The best order of 8 unequal ions in a linear harmonic trap

8 classical particles move on the x axis: 2 of kind A (charge q = 1, trap energy 0.5x²), 3 of kind B (charge q = 4, trap energy 0.5x²), 1 of kind C (charge q = 6, trap energy 0.5x²) and 2 of kind D (charge q = 9, trap energy 0.5x²). A pair at distance r adds qq′/r. Find the order in the ground state, and enclose its energy E₀.

Bounds, including the cost of other orders, are rounded outwards (lower ones down, upper ones up), and the closest rival's energy down and its slack up. Percentages come from the printed bounds.

Clusters first. Write each trap energy as kx²/2. The k total 8, so Lagrange's identity bounds the trap energy below by Σ_pairs kk′r²/16, and each pair can be minimized alone.
pair | number | energy | best r | minimum
AA | 1 | (1/16)r² + 1/r | 2 | 0.7500
AB | 6 | (1/16)r² + 4/r | 3.175 | 1.8899
AC | 2 | (1/16)r² + 6/r | 3.634 | 2.4764
AD | 4 | (1/16)r² + 9/r | 4.16 | 3.2451
BB | 3 | (1/16)r² + 16/r | 5.04 | 4.7622
BC | 3 | (1/16)r² + 24/r | 5.769 | 6.2403
BD | 6 | (1/16)r² + 36/r | 6.604 | 8.1770
CD | 2 | (1/16)r² + 54/r | 7.56 | 10.7150
DD | 1 | (1/16)r² + 81/r | 8.653 | 14.0406
So E₀ ≥ 147.56. The sum of a triple's three such pair energies has the minimum (certified as below) AAB 4.794 (×3), AAC 5.968 (×1), AAD 7.506 (×2), BAB 8.653 (×6), BAC 10.676 (×6), BAD 13.346 (×12), CAD 16.440 (×4), DAD 20.538 (×2), BBB 15.940 (×1), BBC 18.906 (×3), BBD 22.787 (×6), CBD 26.658 (×6), DBD 31.760 (×3), DCD 38.218 (×1). Each pair lies in 6 triples, and dividing the total by 6 gives E₀ ≥ 153.52. The 70 clusters of 4, divided by 15, give 161.90. The 56 clusters of 5, divided by 20, give 168.85.

In a fixed order each pair energy is convex in x′ − x, so it lies above its tangent at trial positions, a constant force qq′/r². The particles then decouple. With G the net force on one from the others, minimizing kx²/2 − Gx gives E ≥ E_trial − Σ (kx − G)²/(2k) for that whole order. Take DBBAABCD at −6.7, −3.45, −1.58, −0.43, 0.22, 1.35, 3.53, 7.05. For each later particle, a row gives the distance, the pair energy and the force on that particle.
D₁ | 3.25, 11.07692, 3.4083 | 5.12, 7.03125, 1.3733 | 6.27, 1.43541, 0.2289 | 6.92, 1.30058, 0.1879 | 8.05, 4.47205, 0.5555 | 10.23, 5.27859, 0.516 | 13.75, 5.89091, 0.4284
B₂ | 1.87, 8.55615, 4.5755 | 3.02, 1.3245, 0.4386 | 3.67, 1.08992, 0.297 | 4.8, 3.33333, 0.6944 | 6.98, 3.4384, 0.4926 | 10.5, 3.42857, 0.3265
B₃ | 1.15, 3.47826, 3.0246 | 1.8, 2.22222, 1.2346 | 2.93, 5.46075, 1.8637 | 5.11, 4.69667, 0.9191 | 8.63, 4.17149, 0.4834
A₄ | 0.65, 1.53846, 2.3669 | 1.78, 2.24719, 1.2625 | 3.96, 1.51515, 0.3826 | 7.48, 1.20321, 0.1609
A₅ | 1.13, 3.53982, 3.1326 | 3.31, 1.81269, 0.5476 | 6.83, 1.31772, 0.1929
B₆ | 2.18, 11.00917, 5.0501 | 5.7, 6.31579, 1.108
C₇ | 3.52, 15.34091, 4.3582
particle | G | kx | slack
D₁ | −6.6983 | −6.7 | 1.45×10⁻⁶
B₂ | −3.4163 | −3.45 | 0.000568
B₃ | −1.5766 | −1.58 | 5.78×10⁻⁶
A₄ | −0.4808 | −0.43 | 0.00129
A₅ | 0.2133 | 0.22 | 2.24×10⁻⁵
B₆ | 1.3506 | 1.35 | 1.80×10⁻⁷
C₇ | 3.5498 | 3.53 | 0.000196
D₈ | 7.0583 | 7.05 | 3.44×10⁻⁵
The rows' pair energies sum to 36.48571 + 21.17087 + 20.02939 + 6.50401 + 6.67023 + 17.32496 + 15.34091, and the trap adds 61.75405. The minimum for DBBAABCD is therefore in [185.2780, 185.2802].

trial for DBBAABCD | lower | upper | gap/E₀
equal spacing 2 from −7, matched to the equilibrium | −22 | 214 | 127%
equilibrium rounded to 0.1 | 183.7 | 185.4 | 0.92%
equilibrium rounded to 0.01 | 185.2780 | 185.2802 | 0.0012%
equilibrium rounded to 0.001 | 185.279867 | 185.279915 | 2.6×10⁻⁵%
Measured from the final upper bound, the cluster bounds leave 20%, 17%, 13% and 8.9%.

The closest rival, DBBABACD, taken at −6.8, −3.6, −1.7, −0.5, 0.6, 1.7, 3.4, 6.9, has the unbalanced forces −0.059, 0.402, −0.042, −0.15, 0.021, 0.016, −0.345, 0.157, so it can't go below its energy less its slack, 186.195 − 0.167 = 186.028. Certifying all 840 orders (up to reflection) at their equilibria, in interval arithmetic, took 1.8 s. The table has the lowest 14 and the highest two.
rank | order | spacings | E, at least
1 | DBBAABCD | 3.25, 1.87, 1.15, 0.65, 1.13, 2.18, 3.52 | 185.279911
2 | DBBABACD | 3.24, 1.86, 1.18, 1.10, 1.10, 1.67, 3.55 | 186.176
3 | DBABABCD | 3.28, 1.38, 1.07, 1.11, 1.17, 2.18, 3.51 | 186.52
4 | DBBBAACD | 3.22, 1.85, 1.69, 1.05, 0.67, 1.64, 3.58 | 186.58
5 | DBBAACBD | 3.25, 1.87, 1.16, 0.66, 1.36, 2.12, 3.24 | 186.80
6 | DBAABBCD | 3.30, 1.36, 0.66, 1.03, 1.68, 2.17, 3.49 | 187.25
7 | DBABBACD | 3.27, 1.38, 1.06, 1.64, 1.09, 1.67, 3.54 | 187.69
8 | DBABACBD | 3.28, 1.39, 1.07, 1.13, 1.41, 2.11, 3.23 | 188.15
9 | DBACABBD | 3.28, 1.42, 1.27, 1.33, 1.21, 1.86, 3.23 | 188.50
10 | DBAABCBD | 3.30, 1.36, 0.66, 1.03, 1.95, 2.09, 3.21 | 189.01
11 | DBAACBBD | 3.30, 1.38, 0.67, 1.23, 1.95, 1.84, 3.21 | 189.36
12 | DABBABCD | 2.87, 1.06, 1.67, 1.11, 1.17, 2.17, 3.49 | 190.03
13 | DBABCABD | 3.26, 1.38, 1.05, 1.90, 1.25, 1.42, 3.27 | 190.23
14 | DABABBCD | 2.89, 1.07, 1.19, 1.07, 1.68, 2.16, 3.48 | 190.48
839 | ABBCDDBA | 0.91, 1.61, 1.80, 2.44, 2.87, 2.07, 0.89 | 249.67
840 | ABBDDCBA | 0.91, 1.61, 2.08, 2.82, 2.44, 1.80, 0.90 | 251.42
The first equilibrium's energy is at most 185.279912. So 185.279911 ≤ E₀ ≤ 185.279912, and the ground state is DBBAABCD. Any inequivalent order costs at least 0.89 more, about 0.48% of E₀.